Lowest energy at 2 flux quanta per cell in a hexagonal lattice with plane group p6mm

A spinless charge in the infinite plane has H = (−i∇ − A)² + V, with

V = −0.1 C₁
C₁ = cos x + cos y + cos(x − y)

The coordinates are the phases bᵢ·r of the cell's reciprocal basis, so ∇² = ∂x² + ∂x∂y + ∂y², with energies in units of ħ²b₁²/2m. Reciprocal vectors G = (h, j) have integer entries, and |G|² = h² + hj + j². Lengths are in units of 1/b₁. The field B = curl A is uniform, and B times the cell's area is 2π × 2. Bound the bottom E₀ of the spectrum.

Bounds are rounded outwards (lower ones down, upper ones up) unless marked ≈, and the factors exp(−X/2) and √(1 − exp(−X)) below are rounded up. Percentages come from the printed numbers.

The cell's area is 4π²/√0.75, so B ≈ 0.27566445, and without V the Landau levels are (2n + 1)B. Term by term, V ≥ v = −(0.1×3) = −0.3. Hence E₀ ≥ B + v ≥ −0.0244. By the diamagnetic inequality, E₀ is also at least its value with no field, which plane waves put above −0.0165. To mix the two, let K = (−i∇ − A)² ≥ B and write H = 0.7K + (0.3K + V). The bracket is at least the bottom of −0.3∇² + V, which plane waves put above −0.0607. So E₀ ≥ 0.7B − 0.0607 ≥ 0.1322, better than either.

Let P project on the lowest Landau level. It turns a wave exp(iG·r) into exp(−X/2) times a unitary, with X = |G|²/2B. These are the waves of V and V²:

wave | G² | sum of coefficients' sizes ≤ | X | exp(−X/2) ≤
C₁ | 1 | 3 | 1.814 | 0.404
C₂ = cos(2x − y) + cos(x − 2y) + cos(x + y) | 3 | 3 | 5.44 | 0.066
C₃ = cos 2x + cos 2y + cos(2x − 2y) | 4 | 3 | 7.26 | 0.027

So ‖PVP‖ ≤ 0.3×0.404 = 0.1212. Each wave leaks out of the level with amplitude √(1 − exp(−X)), so the squared coupling to higher levels is at most (0.3×0.915)² ≤ 0.0754. It's also at most ‖PV²P‖, and
V² = 0.015 + 0.01 C₁ + 0.01 C₂ + 0.005 C₃
makes that at most 0.015 + 0.03×0.404 + 0.03×0.066 + 0.015×0.027 ≤ 0.0296. The two blocks of H are at least B − 0.1212 ≥ 0.15446 and 3B + v ≥ 0.52699. The 2×2 matrix with that diagonal and squared coupling 0.0296 gives E₀ ≥ 0.0871, which is no improvement. From above, the level's Gaussian state damps each wave by exp(−X). Centred at (0, 0)π, where C₁ ≈ 3.00, it gives E₀ ≤ 0.2268.

The unitaries for (1, 0) and (0, 1) commute up to exp(±2πi × 1/2), so they reduce to 2×2 clock and shift matrices, times phases exp(iθ₁) and exp(iθ₂). Now let P keep N levels. At each θ, Ritz's method gives an upper bound. Any E < (2N + 1)B + v is a lower one if no eigenvalue falls below it on subtracting [PV²P − (PVP)²]/[(2N + 1)B + v − E] (Schur). The best state's energy is stationary in θ, so a grid of half-spacing δ misses it by at most ½Σ|V(G)|(|h| + |j|)²δ² ≈ 0.300δ², an allowance that the lower bounds include.

N | (2N + 1)B + v | E₀ ≥ | E₀ ≤ | width/(B − E₀) | allowance for θ | time
1 | 0.53 | 0.1607 | 0.2058 | 53% | 0.00025 | 0.2 s
2 | 1.08 | 0.1871 | 0.2058 | 22% | 0.00025 | 0.3 s
4 | 2.18 | 0.19097 | 0.19134 | 0.44% | 3.1×10⁻⁶ | 0.4 s
8 | 4.39 | 0.1911238 | 0.1911275 | 0.0044% | 3.1×10⁻⁶ | 0.5 s

So 0.1911238 ≤ E₀ ≤ 0.1911275, and the lattice lowers the energy by between 0.0845369 and 0.0845407. The lowest level's upper bound alone finds 83% of the proved 0.0845369. At other fields:

flux quanta | B | E₀ | B − E₀
0 | 0 | [−0.0165, −0.0164] | [0.0164, 0.0165]
1 | 0.13783 | [0.0938, 0.0940] | [0.0438, 0.0441]
2 | 0.27566445 | [0.1911238, 0.1911275] | [0.0845369, 0.0845407]
4 | 0.55133 | [0.4177, 0.4179] | [0.1334, 0.1337]